Carrying a lower bound's operators from one molecule to another: the π electrons of borole with its C5–H10 bond stretched to 2.50 Å

Borole (C₄H₅B, SMILES B1C=CC=C1, with its heavy atoms numbered from the left), with its C5–H10 bond stretched from 1.08 to 2.50 Å. Bond lengths in Å: C2–C3, C4–C5 1.34. We keep 4 electrons in 5 localized RHF/6-31G orbitals, and freeze the other 30. Filled in the mean field: 1 = π(C4–C5), 2 = π(C2–C3). Empty: 3 = p(B), 4 = π*(C4–C5), 5 = π*(C2–C3).

Let a_p and b_p remove an up and a down electron from orbital p, and E_pq = a_p†a_q + b_p†b_q. Then H = Σ h_pq E_pq + ½ Σ (pq|rs) (E_pq E_rs − δ_qr E_ps) is defined by these rounded integrals, with h_pq = h_qp and (pq|rs) = (qp|rs) = (rs|pq). Any others are set to zero. That can drop small repulsion integrals, apart from their mean field, which we add to h. With that and the rounding, this H is only a model of the active space. Energies are in millihartree.
h11 = −1318, h22 = −1310, h33 = −835, h44 = −1010, h55 = −1000, h12 = −73, h13 = 28, h14 = −33, h15 = 5, h23 = 27, h24 = −7, h25 = 37, h34 = 87, h35 = −87, h45 = 51
(11|11) = 443, (11|22) = 233, (11|33) = 259, (11|44) = 460, (11|55) = 237, (22|22) = 438, (22|33) = 258, (22|44) = 238, (22|55) = 458, (33|33) = 476, (33|44) = 252, (33|55) = 253, (44|44) = 504, (44|55) = 245, (55|55) = 504
(12|12) = 5, (13|13) = 17, (14|14) = 138, (15|15) = 7, (23|23) = 16, (24|24) = 7, (25|25) = 136, (34|34) = 8, (35|35) = 8, (45|45) = 6
(11|13) = −37, (11|14) = −11, (11|15) = 27, (11|23) = 5, (11|24) = 25, (11|25) = −21, (11|35) = −3, (11|45) = 2, (22|13) = 5, (22|14) = 22, (22|15) = −23, (22|23) = −36, (22|24) = −27, (22|25) = 6, (22|34) = 3, (22|45) = 4, (33|13) = 39, (33|14) = −36, (33|23) = 39, (33|25) = 36, (33|34) = 8, (33|35) = −8, (33|45) = −8, (44|12) = 3, (44|13) = −44, (44|14) = 8, (44|15) = 29, (44|24) = 28, (44|25) = −29, (44|34) = −2, (44|35) = −2, (44|45) = 6, (55|13) = 2, (55|14) = 28, (55|15) = −27, (55|23) = −43, (55|24) = −30, (55|25) = −5, (55|34) = 2, (55|35) = 2, (55|45) = 8
(12|14) = 16, (12|25) = −15, (12|34) = −4, (12|35) = 4, (12|45) = 3, (13|14) = −6, (13|15) = −6, (13|23) = 6, (13|24) = −5, (13|25) = 13, (13|45) = −2, (14|15) = −4, (14|23) = −13, (14|24) = −4, (14|25) = −17, (14|34) = −28, (14|35) = 4, (14|45) = 20, (15|23) = 5, (15|24) = 6, (15|25) = −5, (23|24) = 6, (23|25) = 8, (23|45) = −3, (24|25) = −3, (25|34) = 4, (25|35) = −28, (25|45) = −20, (34|45) = −4, (35|45) = 4

E₀ is the lowest energy of this finite-basis H for 4 electrons with total spin 0. ⟨H⟩ is linear in the moments γ_pq = ⟨E_pq⟩ and Γ(pq|rs) = ⟨E_pq E_rs⟩ − δ_qr γ_ps, the spin-free one- and two-electron reduced density matrices (RDMs). As H is real, we can take the state to be real, with γ_pq = γ_qp and Γ(pq|rs) = Γ(rs|pq) = Γ(qp|sr). Minimizing ⟨H⟩ over all values of the moments that meet a chosen set of necessary conditions is a semidefinite program, and gives a lower bound (the variational 2-RDM method, or bootstrap).

Our operators are the excitations E_pq, the triplet excitations M_pq = √6 b_p†a_q, the singlet pairs S_pq = b_q a_p + b_p a_q, the triplet pairs T_pq = √6 a_q a_p, the hole pairs S† and T†, and c_p = √2 a_p and c†. The square roots only clear fractions. Averaging a state over all directions of its spin leaves γ and Γ unchanged, so we always do so, for trial states too. Then γ and Γ determine the averages of our operators' products. Normal ordering gives
⟨E_pq†E_rs⟩ = δ_pr γ_qs + Γ(qp|rs)
⟨M_pq†M_rs⟩ = 3δ_pr γ_qs − Γ(qp|rs) − 2Γ(qs|rp)
⟨S_pq†S_rs⟩ = Γ(pr|qs) + Γ(ps|qr)
⟨T_pq†T_rs⟩ = Γ(pr|qs) − Γ(ps|qr)
For holes, add 2δ_pq w_rs + 2δ_rs w_pq − δ_ps w_rq − δ_rq w_ps to each Γ(pq|rs), where w = δ − γ.

The N-representability conditions that we impose are:
- Sum rules, two for the number of electrons and one for the total spin: Σ γ_pp = 4, Σ_r Γ(pq|rr) = 3γ_pq and Σ_r Γ(pr|rq) = 0.
- Box bounds: 0 ≤ γ_pp ≤ 2, 0 ≤ Γ(pp|qq) ≤ 4, and any other γ is within ±1 and Γ within ±2.
- ⟨A†A⟩ ≥ 0 for each single operator A above.
- The square O†O has ⟨O†O⟩ ≥ 0 for every real combination O of the operators in a chosen basis, so that their moment matrix ⟨A†B⟩ is positive semidefinite. It has a block for each type of operator, and the constant 1 counts as type E. Complete blocks give the P (S, T), Q (S†, T†) and G (E, M) conditions.

This H is small enough to diagonalize, so we do that first. To make a trial state, we take the main kets of the exact lowest state, and optimize and round their amplitudes. This trial state, which we don't normalize, gives an upper bound. In its kets, pq creates the singlet pair a_p†b_q† + a_q†b_p†, and pp creates a_p†b_p†.
ψ = 100|11 22⟩ − 21|22 44⟩ − 20|11 55⟩ − 4|11 35⟩ + 4|22 34⟩ + 4|44 55⟩ + 3|11 45⟩ + 3|22 45⟩ − 2|11 33⟩ − 2|12 44⟩ − 2|12 55⟩ − 2|15 24⟩ − 2|22 33⟩ + |14 22⟩ + |14 23⟩ − |34 55⟩ + |35 44⟩
Its energy is U ≈ −3513.566, and its correlation energy, counted from its first ket, is 61. The orbitals hold 1.90, 1.91, 0.01, 0.09 and 0.09 electrons. By the gap we mean U minus the lower bound, and by a gain or loss a rise or fall of the lower bound. We also solve with complete blocks beforehand, and use that bound and E₀ to judge our progress and decide when to stop.

We start from the 78 operators that come nearest to annihilating ψ, and add 5 by a quick search that, after each solve, takes the candidate with the highest estimated gain per operator. That gives this basis:
Complete blocks: S
Block E: all but the constant, E11, E22, E31, E41, E42 and E51
Block M: all but M31, M32, M41, M42, M51 and M52
Block S†: all but S33†, S34†, S35†, S44†, S45† and S55†
Block T: all but T12
Block T†: all but T34†, T35† and T45†
Block c: c3, c4, c5
Block c†: c1†, c2†
The bound is then −3556.0.

At each step we look for single operators or small groups that would rule out the current minimizer, and shortlist them, mainly by cheap estimates that use ψ. We try each candidate by solving again, and keep the one that raises the bound most per operator. Those that we show or work through are picked afterwards: the winner, and a sample that favours large gains and violations. Choices are made before rounding, and ties or very near ties are broken arbitrarily. Gains, losses and computed bounds follow from the rounded gaps, so a very small gain or loss shows as zero. Moments, matrix entries, weights and other diagnostics are each rounded from unrounded values, so they can disagree in the last digits, or show as zero when small. Numbers are computed in floating point unless they are called proved. Proved bounds are rounded outwards, and the windows between them come from the printed numbers, as do percentages. By the minimizer we mean the optimal moments, taken near their analytic centre if they aren't unique.

The dual solution is a certificate: it writes ⟨H⟩ as the bound plus nonnegative terms, such as weighted squares. A term's slack is its value in ψ, so the slacks add up to the gap and show where the bound, or ψ, falls short. In a tight certificate, an operator's square can therefore have a large weight only if the operator nearly annihilates ψ. A certificate's split into squares isn't unique, so squares that we quote in different places can come from different splits. If a square averages to −v at the minimizer, forcing it up to zero should raise the bound by about kv²/2, where k is its stiffness. A new operator often gains more than that, since it allows other squares too. One extra solve gives the stiffness of every square: 1/k = gᵀ(∇²Φ)⁻¹g, where g is the gradient of that average with respect to the independent moments, and Φ = −μ Σ log det is the interior-point solver's barrier, summed over the blocks and scalar inequalities, at the central path's point with μ = gap/200.

Step 1. The gap is 42.4. We try 24 candidates, and show 8.
Slack in each block or other part of the certificate, leaving out any that rounds to zero: E 14.5, M 10.6, S 10.6, S† 5.5, T 1.2.
Terms with most slack, taking at most one from each block: the square of E25 − 0.85 E14 + 0.51 E52 + 0.43 E33 + … with weight 53 has 14; the square of M21 − 0.49 M12 + 0.36 M44 − 0.34 M55 + … with weight 26 has 8.
(a) The minimizer has Γ(14|25) = 0.43 (0.04 in ψ; coefficient −34 in ⟨H⟩, counting every term with this moment). For A = E14, B = E25, C = E41 and D = E52,
⟨A†A⟩ = γ44 + Γ(14|41) = 0.18
⟨A†B⟩ = Γ(14|52) = −0.09, ⟨B†B⟩ = γ55 + Γ(25|52) = 0.17
⟨A†C⟩ = Γ(14|14) = −0.51, ⟨B†C⟩ = Γ(14|25) = 0.43, ⟨C†C⟩ = γ11 + Γ(14|41) = 1.79
⟨A†D⟩ = Γ(14|25) = 0.43, ⟨B†D⟩ = Γ(25|25) = −0.47, ⟨C†D⟩ = Γ(14|52) = −0.09, ⟨D†D⟩ = γ22 + Γ(25|52) = 1.80
So O = A − B + 0.5C − 0.4D has ⟨O†O⟩ = −0.36, against 0.22 in ψ.
Adding E41 would give the enlarged matrix the lowest eigenvalue −0.21, whose eigenvector's square has stiffness 780, which suggests a gain of 17. It gains 13.5.
(b) The minimizer has Γ(15|24) = −0.59 (−0.08 in ψ; coefficient 12 in ⟨H⟩), Γ(14|25) = 0.43 (0.04 in ψ; coefficient −34 in ⟨H⟩), Γ(11|22) = 3.40, Γ(12|21) = −1.44, Γ(44|55) = 0.03 and Γ(45|54) = 0.00. For O = T45 − 0.2 T12,
⟨O†O⟩ = [Γ(44|55) − Γ(45|54)] + 0.04[Γ(11|22) − Γ(12|21)] − 0.4[Γ(14|25) − Γ(15|24)] = 0.030 + 0.194 − 0.408 = −0.184, against 0.18 in ψ.
Adding T12 would give eigenvalue −0.23 and stiffness 51, so we expect 1.3. It gains 3.5.
(c) The minimizer has Γ(11|11) = 1.61 (1.90 in ψ), γ11 = 1.798, γ44 = 0.19, Γ(14|14) = −0.51 and Γ(44|44) = 0.16. For O = S11† + 0.3 S44†,
⟨O†O⟩ = [4 − 4γ11 + 2Γ(11|11)] + 0.09[4 − 4γ44 + 2Γ(44|44)] + 1.2Γ(14|14) = 0.03 + 0.32 − 0.61 = −0.26, against 0.052 in ψ.
Adding S44† would give eigenvalue −0.25 and stiffness 380, so we expect 12. It gains 11.0.
Gains from other candidates: M31 → 0.3; M41 and M52 → 4.4; M51 → 0.4; M52 → 3.1; T45† → 2.4.
We keep E41, which moves an electron from π(C4–C5) to π*(C4–C5). To see why E14 and E41 go together, note that E14|22 44⟩ = E41|11 22⟩. These kets have amplitudes −21 and 100 in ψ, so they cancel in E14 + 0.21 E41. Its square averages to 0.0075 in ψ, against 0.091 for E14 alone. The new certificate has E41 in the square of E25 − 0.83 E14 + 0.61 E33 − 0.33 E41 + …, with weight 37, and its cross terms with E41 supply −24 of the coefficient −34 of Γ(14|25) in ⟨H⟩.

In tables, O combines the new operators, and perhaps some already in the basis, so that its square has a negative average at the minimizer.

Steps 2 to 7, showing only what we keep:
step | gap | add | O | ⟨O†O⟩ | in ψ | gain
2 | 28.94 | S44† | S11† + 0.3 S44† | −0.23 | 0.052 | 11.45
3 | 17.49 | S55† | S22† + 0.2 S55† | −0.17 | 0.021 | 6.24
4 | 11.25 | E11, E22 | E11 − E22 + E44 − E55 | −0.12 | 0.028 | 5.30
5 | 5.95 | E31 | E14 − 0.9 E13 − 0.8 E25 + 0.3 E41 − 0.2 E52 − 0.12 E31 | −0.016 | 0.018 | 1.06
6 | 4.89 | E42 | E15 + 0.1 E42 | −0.0091 | 0.012 | 0.86
7 | 4.03 | E51 | E24 + 0.9 E15 + 0.11 E42 + 0.1 E51 − 0.05 E41 − 0.05 E52 | −0.0052 | 0.023 | 0.57

With 8 operators added, the gap is 3.46. We stop here, and accept this gap against the 2.415 that complete blocks would leave. We try removing each operator in turn, and drop 29 that add little. We keep these, with a gap of 3.64:
Complete blocks: S
Block E: all but the constant
Block M: M11, M12, M21, M34, M35, M44, M45, M54, M55
Block S†: S11†, S12†, S22†, S44†, S55†
Block T: all but T12 and T45

The sum-of-squares certificate for the conditions that we chose, rounded to rational numbers and verified in exact arithmetic, proves E₀ ≥ −3517.21. These are some of its main squares:
weight | operator | slack
195 | E14 + 0.22 E41 − 0.13 E23 − 0.1 E25 + … | 0.33
186 | E25 + 0.21 E52 + 0.14 E13 − 0.1 E44 + … | 0.50
60 | S44 + 0.21 S11 + 0.18 S14 − 0.16 S13 + … | 0.08
49 | E11 − E22 + 0.98 E44 − 0.97 E55 + … | 0.44
Since E23 takes an electron from the nearly empty p(B), it nearly annihilates ψ, and its square averages to only 0.0047 there.
Note that E25|11 55⟩ = E52|11 22⟩. These kets have amplitudes −20 and 100 in ψ, so they cancel in E25 + 0.2 E52. Its square averages to 0.0064 in ψ, against 0.082 for E25 alone.
Note that S44|22 44⟩ = S11|11 22⟩. These kets have amplitudes −21 and 100 in ψ, so they cancel in S44 + 0.21 S11. Its square averages to 0.0033 in ψ, against 0.17 for S44 alone.

With the trial state, we have proved −3517.21 ≤ E₀ ≤ −3513.56, a window of 3.65, or 6.0% of ψ's correlation energy. Our earlier diagonalization gave E₀ ≈ −3514.58, so the lower bound is off by 2.63 and the upper by 1.02.

The next molecule: ZnO(CO), linear at the metal, with its C–O4 bond stretched from 1.15 to 3.00 Å. It lies along z. Bond lengths in Å: Zn–O2 1.61. We keep 4 electrons in 5 localized RHF/def2-SVP orbitals, and freeze the other 48. Filled in the mean field: 1 = πy(Zn–O2), 2 = πx(Zn–O2). Empty: 3 = py(C), 4 = πy*(Zn–O2), 5 = πx*(Zn–O2). We choose molecules whose active orbitals, when localized, have the same pattern of σ and π bonds, if any. We number each one's orbitals to match the last as well as we can, by their integrals and mean-field density, and carry each operator over by those numbers. H now has these integrals:
h11 = −1975, h22 = −1975, h33 = −782, h44 = −1025, h55 = −1025, h13 = 244, h14 = 393, h25 = 393, h34 = −187
(11|11) = 588, (11|22) = 535, (11|33) = 203, (11|44) = 357, (11|55) = 335, (22|22) = 588, (22|33) = 197, (22|44) = 335, (22|55) = 357, (33|33) = 590, (33|44) = 248, (33|55) = 241, (44|44) = 355, (44|55) = 319, (55|55) = 355
(12|12) = 27, (13|13) = 40, (14|14) = 88, (15|15) = 8, (23|23) = 3, (24|24) = 8, (25|25) = 88, (34|34) = 11, (45|45) = 18
(11|13) = −91, (11|14) = −147, (11|25) = −128, (11|34) = 32, (22|13) = −79, (22|14) = −128, (22|25) = −147, (22|34) = 28, (33|13) = 85, (33|14) = 13, (33|25) = 14, (33|34) = −38, (44|13) = −25, (44|14) = −14, (44|25) = −19, (44|34) = 5, (55|13) = −22, (55|14) = −19, (55|25) = −14, (55|34) = 5
(12|15) = −9, (12|23) = −6, (12|24) = −9, (12|35) = 2, (12|45) = 11, (13|14) = 38, (13|25) = 33, (13|34) = −15, (14|25) = 72, (14|34) = −17, (15|23) = 2, (15|24) = 8, (15|45) = 3, (23|24) = 2, (23|45) = −2, (24|45) = 3, (25|34) = −15

As before, we first diagonalize H, solve with complete blocks, and make a trial state:
ψ = 200|11 22⟩ + 46|13 22⟩ − 30|22 33⟩ − 27|22 34⟩ − 26|22 44⟩ + 17|14 22⟩ − 15|11 55⟩ − 14|13 25⟩ − 12|14 25⟩ + 6|25 33⟩ + 5|25 34⟩ + 5|25 44⟩ + 4|14 55⟩ + 3|12 45⟩ + 3|13 55⟩ + 2|12 35⟩
Its energy is U ≈ −4700.587, and its correlation energy, counted from its first ket, is 63. The orbitals hold 1.74, 1.95, 0.17, 0.09 and 0.05 electrons.

With the same 62 operators, the bound is −4708.39 and the gap is 7.80. This is what removing some of them would lose, for the last H and for this one:
operator | loss before | loss now
E35 | 0.25 | 0.52
E53 | 0.09 | 0.44
E54 | 0.57 | 0.38
M45 | 0.57 | 0.19
M54 | 0.58 | 0.00
S14 | 0.88 | 2.25
T14 | 0.52 | 0.17
T23 | 0.53 | 0.09

Step 1. The gap is 7.80. We try 16 candidates, and show 7.
Slack by part: E 5.6, M 0.4, S 0.9, S† 0.9.
Terms with most slack: the square of E33 + 0.86 E55 + 0.74 E13 + 0.72 E14 + … with weight 32 has 2.5; the square of S22† + 0.61 S11† + 0.1 S44† + 0.06 S55† with weight 10 has 0.9.
(a) The minimizer has Γ(22|22) = 1.46 (1.91 in ψ), Γ(12|42) = 0.18 (0.00 in ψ; coefficient −18 in ⟨H⟩), γ11 = 1.68, γ22 = 1.726, γ44 = 0.14, Γ(11|44) = 0.16 and Γ(14|41) = −0.01. For O = S22† − 0.7 S14†,
⟨O†O⟩ = [4 − 4γ22 + 2Γ(22|22)] + 0.49[2 − γ11 − γ44 + Γ(11|44) + Γ(14|41)] − 2.8Γ(12|42) = 0.02 + 0.16 − 0.50 = −0.32, against 0.13 in ψ.
Adding S14† would give eigenvalue −0.29 and stiffness 130, so we expect 5.5. It gains 3.81.
(b) The minimizer has Γ(12|32) = 0.32 (0.00 in ψ; coefficient −12 in ⟨H⟩), γ33 = 0.40, Γ(11|33) = 0.49 and Γ(13|31) = −0.01. For O = S22† − 0.7 S13†,
⟨O†O⟩ = [4 − 4γ22 + 2Γ(22|22)] + 0.49[2 − γ11 − γ33 + Γ(11|33) + Γ(13|31)] − 2.8Γ(12|32) = 0.02 + 0.20 − 0.90 = −0.68, against 0.17 in ψ.
Adding S13† would give eigenvalue −0.51 and stiffness 35, so we expect 4.6. It gains 4.08.
(c) The minimizer has Γ(22|33) = 0.57 (0.32 in ψ), Γ(11|22) = 2.95, Γ(12|21) = −1.32 and Γ(23|32) = −0.11. For O = M23 + 0.8 M12,
⟨O†O⟩ = [3γ33 − 2Γ(22|33) − Γ(23|32)] + 0.64[3γ22 − 2Γ(11|22) − Γ(12|21)] − 4.8Γ(12|32) = 0.17 + 0.38 − 1.54 = −0.99, against 0.49 in ψ.
Adding M23 would give eigenvalue −0.62 and stiffness 10, so we expect 1.9. It gains 1.80.
Gains from other candidates: M14 → 0.23; M24 → 1.33; S25† → 1.26; S33† → 1.24.
We keep S13†, which puts a singlet pair into πy(Zn–O2) and py(C). The new certificate has S13† in the square of S11† + 0.88 S22† − 0.64 S13† + 0.1 S44† + …, with weight 8.3.

Step 2. The gap is 3.72. We try 22 candidates, and show 8.
Slack by part: E 1.83, S 0.68, S† 1.15, T 0.06.
Terms with most slack: the square of S11† + 0.88 S22† − 0.64 S13† + 0.1 S44† + … with weight 8.3 has 1.2; the square of E25 + 0.8 E14 + 0.74 E33 + 0.57 E55 + … with weight 123 has 1.1; the square of S34 + 0.67 S55 + 0.67 S14 + 0.58 S44 + … with weight 53 has 0.43.
(a) The minimizer has Γ(11|33) = 0.17 (0.10 in ψ) and Γ(13|43) = −0.038 (−0.027 in ψ; coefficient −30 in ⟨H⟩). For A = M13, B = M34 and C = M44,
⟨A†A⟩ = 3γ33 − 2Γ(11|33) − Γ(13|31) = 0.193
⟨A†B⟩ = −3Γ(13|43) = 0.114, ⟨B†B⟩ = 3γ44 − 2Γ(33|44) − Γ(34|43) = 0.188
⟨A†C⟩ = −Γ(13|44) − 2Γ(14|43) = 0.107, ⟨B†C⟩ = −3Γ(34|44) = −0.114, ⟨C†C⟩ = 3γ44 − 3Γ(44|44) = 0.21
So O = A − B − 0.9C has ⟨O†O⟩ = −0.075, against 0.070 in ψ.
Adding M13 would give eigenvalue −0.028 and stiffness 470, so we expect 0.18. It gains 0.24.
(b) The minimizer has Γ(11|11) = 1.52 (1.61 in ψ). For A = S11†, B = S14†, C = S13† and D = S22†,
⟨A†A⟩ = 4 − 4γ11 + 2Γ(11|11) = 0.191
⟨A†B⟩ = −2γ14 + 2Γ(11|14) = 0.200, ⟨B†B⟩ = 2 − γ11 − γ44 + Γ(11|44) + Γ(14|41) = 0.27
⟨A†C⟩ = −2γ13 + 2Γ(11|13) = 0.203, ⟨B†C⟩ = −γ34 + Γ(11|34) + Γ(13|41) = 0.00, ⟨C†C⟩ = 2 − γ11 − γ33 + Γ(11|33) + Γ(13|31) = 0.36
⟨A†D⟩ = 2Γ(12|12) = −0.018, ⟨B†D⟩ = 2Γ(12|42) = 0.05, ⟨C†D⟩ = 2Γ(12|32) = 0.05, ⟨D†D⟩ = 4 − 4γ22 + 2Γ(22|22) = 0.09
So O = A − 0.7B − 0.5C + 0.5D has ⟨O†O⟩ = −0.13, against 0.046 in ψ.
Adding S14† would give eigenvalue −0.079 and stiffness 620, so we expect 1.9. It gains 1.39.
Gains from other candidates: M13 and M22 → 0.35; M13 and M33 → 0.35; M14 → 0.11; M14 and M33 → 0.22; M14 and M43 → 0.23; S34† → 0.86.
We keep S14†, which puts a singlet pair into πy(Zn–O2) and πy*(Zn–O2). The new certificate has S14† in the square of S11† − 0.68 S14† − 0.55 S13† + 0.54 S22† + …, with weight 12, and its cross terms with S14† supply −17 of the coefficient −18 of Γ(12|42) in ⟨H⟩.

With 2 operators added, the gap is 2.327. We stop here, and accept this gap against the 1.768 that complete blocks would leave. We try removing each operator in turn, and drop 16 that add little. We keep these, with a gap of 2.435:
Complete blocks: S
Block E: all but the constant
Block S†: S11†, S13†, S14†, S22†, S44†, S55†
Block T: T13, T34

The sum-of-squares certificate for the conditions that we chose, rounded to rational numbers and verified in exact arithmetic, proves E₀ ≥ −4703.023. These are some of its main squares:
weight | operator | slack
181 | E25 + 0.48 E33 + 0.32 E14 + 0.28 E55 + … | 0.89
142 | S33 + 0.42 S13 + 0.06 S11 + … | 0.06
106 | S44 + 0.67 S14 − 0.21 S13 + 0.12 S11 + … | 0.07
102 | E14 + 0.64 E33 − 0.49 E34 + 0.45 E55 + … | 0.31
Note that S44|22 44⟩ = S11|11 22⟩. These kets have amplitudes −26 and 200 in ψ, so they cancel in S44 + 0.13 S11. Its square averages to 0.0043 in ψ, against 0.058 for S44 alone.

With the trial state, we have proved −4703.023 ≤ E₀ ≤ −4700.586, a window of 2.437, or 3.9% of ψ's correlation energy. Our earlier diagonalization gave E₀ ≈ −4700.809, so the lower bound is off by 2.214 and the upper by 0.223.

Here is a summary, with the gap that each H has if we give it the final basis, or complete blocks:
molecule | gap at first | added | dropped | kept | gap then | with the final basis | with complete blocks
1 | 42.4 | 8 | 29 | 62 | 3.64 | 9.15 | 2.415
2 | 7.80 | 2 | 16 | 48 | 2.435 | 2.435 | 1.768